Electron capture from hydrogen (n = 2) into B⁴⁺ (n = 8)

An electron in ℝ³ has H = −½Δ − 5/r_A − 1/r_B in atomic units, with A and B fixed R apart. In ξ = (r_A+r_B)/R and η = (r_B−r_A)/R, the level 9lσ of BH⁵⁺ has axial angular momentum m = 0, no node in ξ and 8 nodes in η, and 10mσ has one more in η (the names are those of the united atom). How close do their energies E come for 40 ≤ R ≤ 70?

Bounds are rounded outwards (lower ones down, upper ones up). Percentages and the tables' bounds on the gap come from the printed numbers.

A's n = 8 parabolic state with n₁ = 0, n₂ = 7 has E ≈ −25/128 − 1/R − 84/(5R²) − 7392/(25R³), and B's n = 2 state with n₂ = 1 has E ≈ −1/8 − 5/R − 15/R² − 30/R³. To order 1/R these uncertified curves meet at 4/(9/128) = 56.9, and with all their terms at 55.2. Their combinations have 7 + 1 = 8 or 9 nodes in η.

With E = −2p²/R², 2r_Ar_B(H−E) is the sum of X = −∂(ξ²−1)∂ + p²(ξ²−1) − 6Rξ on ξ > 1 and Y = −∂(1−η²)∂ + p²(1−η²) − 4Rη on |η| < 1. Both levels use X's lowest eigenvalue α, with Y's ninth or tenth β. Those never coincide, so 9lσ and 10mσ can't cross. As α + β grows with p and vanishes at a level, the level is above a trial energy exactly when α + β > 0 there. On Laguerre and Legendre series, X and Y are diagonal plus a sum of squares. Dropping the squares beyond a cut gives exact floors under α and β, and zeroing the coefficients beyond it gives ceilings.
At R = 54.55 and p = 18.183, 9lσ has α ≤ −300.033 and β ≤ 300.012, so α + β ≤ −0.021, and 10mσ has α ≥ −300.034 and β ≥ 300.041, so α + β ≥ 0.007. In Y, 330.6(1−η²) − 218.2η crests at η = −0.33 with the value 366.6, 66.6 above 9lσ's β ≈ 300.0, so the electron has to tunnel from B to A.

At 54.55, cuts at N Laguerre and L Legendre terms give:
N | L | 9lσ | 10mσ | apart by at least | time
2 | 21 | [−0.360, −0.222] | [−0.288, −0.210] | overlap | 10 ms
2 | 24 | [−0.2308, −0.2221] | [−0.2286, −0.2203] | overlap | 10 ms
3 | 27 | [−0.22248, −0.22222] | [−0.22225, −0.22215] | overlap | 10 ms
3 | 30 | [−0.222267, −0.222243] | [−0.222222, −0.222201] | 0.000021 | 20 ms
4 | 30 | [−0.2222459, −0.2222441] | [−0.2222035, −0.2222017] | 0.0000406 | 20 ms
4 | 33 | [−0.2222446, −0.2222444] | [−0.2222022, −0.2222020] | 0.0000422 | 20 ms

From 40 to 70 the two trade places. The last column has each one's probability (uncertified) of being on B's side of the crest in Y's potential.
R | 9lσ | 10mσ | gap ≤ | on B
40 | [−0.262, −0.261] | [−0.241, −0.240] | 0.022 | 0.98, 0.05
54.45 | [−0.22242, −0.22241] | [−0.22230, −0.22229] | 0.00013 | 0.97, 0.03
54.52 | [−0.222291, −0.222290] | [−0.222236, −0.222235] | 5.6×10⁻⁵ | 0.82, 0.18
54.55 | [−0.22224443, −0.22224442] | [−0.22220205, −0.22220204] | 4.24×10⁻⁵ | 0.51, 0.49
54.58 | [−0.222211, −0.222210] | [−0.222157, −0.222156] | 5.5×10⁻⁵ | 0.19, 0.81
54.65 | [−0.22216, −0.22215] | [−0.22204, −0.22203] | 0.00013 | 0.03, 0.97
70 | [−0.215, −0.214] | [−0.200, −0.199] | 0.016 | <0.01, >0.99

A table says nothing between its rows, but the product RE falls as R grows, by the virial theorem. So on a stretch [x, y] the gap is at least (y × 10mσ's floor at y − x × 9lσ's ceiling at x)/y. For instance,
on [65.7, 70], (65.7×0.215 − 70×0.2)/70 ≥ 0.00179;
on [62.6, 65.7], (62.6×0.217 − 65.7×0.205)/65.7 ≥ 0.00176;
on [60.4, 62.6], (60.4×0.2184 − 62.6×0.2091)/62.6 ≥ 0.00162;
on [54.5516, 54.5566], (54.5516×0.222242 − 54.5566×0.222194)/54.5566 ≥ 2.76×10⁻⁵;
on [54.5466, 54.5516], (54.5466×0.222249 − 54.5516×0.2222)/54.5516 ≥ 2.86×10⁻⁵;
on [54.5414, 54.5466], (54.5414×0.222256 − 54.5466×0.222207)/54.5466 ≥ 2.78×10⁻⁵;
on [40.2, 44.4], (40.2×0.26 − 44.4×0.233)/44.4 ≥ 0.00240;
on [40, 40.2], (40×0.261 − 40.2×0.241)/40.2 ≥ 0.0187.
51 stretches prove a gap of at least 2.50×10⁻⁵, 80 stretches (1.8 s) prove 3.90×10⁻⁵, and 142 stretches (2.7 s) prove 4.17×10⁻⁵. So the least gap is in [4.17×10⁻⁵, 4.24×10⁻⁵], which fixes it to 1.7%; its top end is 0.034% of hydrogen's n = 2 binding energy.

The slopes of the two series differ by 4/R² − 3.6/R³ − 797/R⁴ = 0.00123 at R = 54.6. With that, Landau–Zener theory (no bound) gives even odds of capture in one passage at the radial speed π(4.24×10⁻⁵)²/(2 ln 2 × 0.00123) = 3.3×10⁻⁶.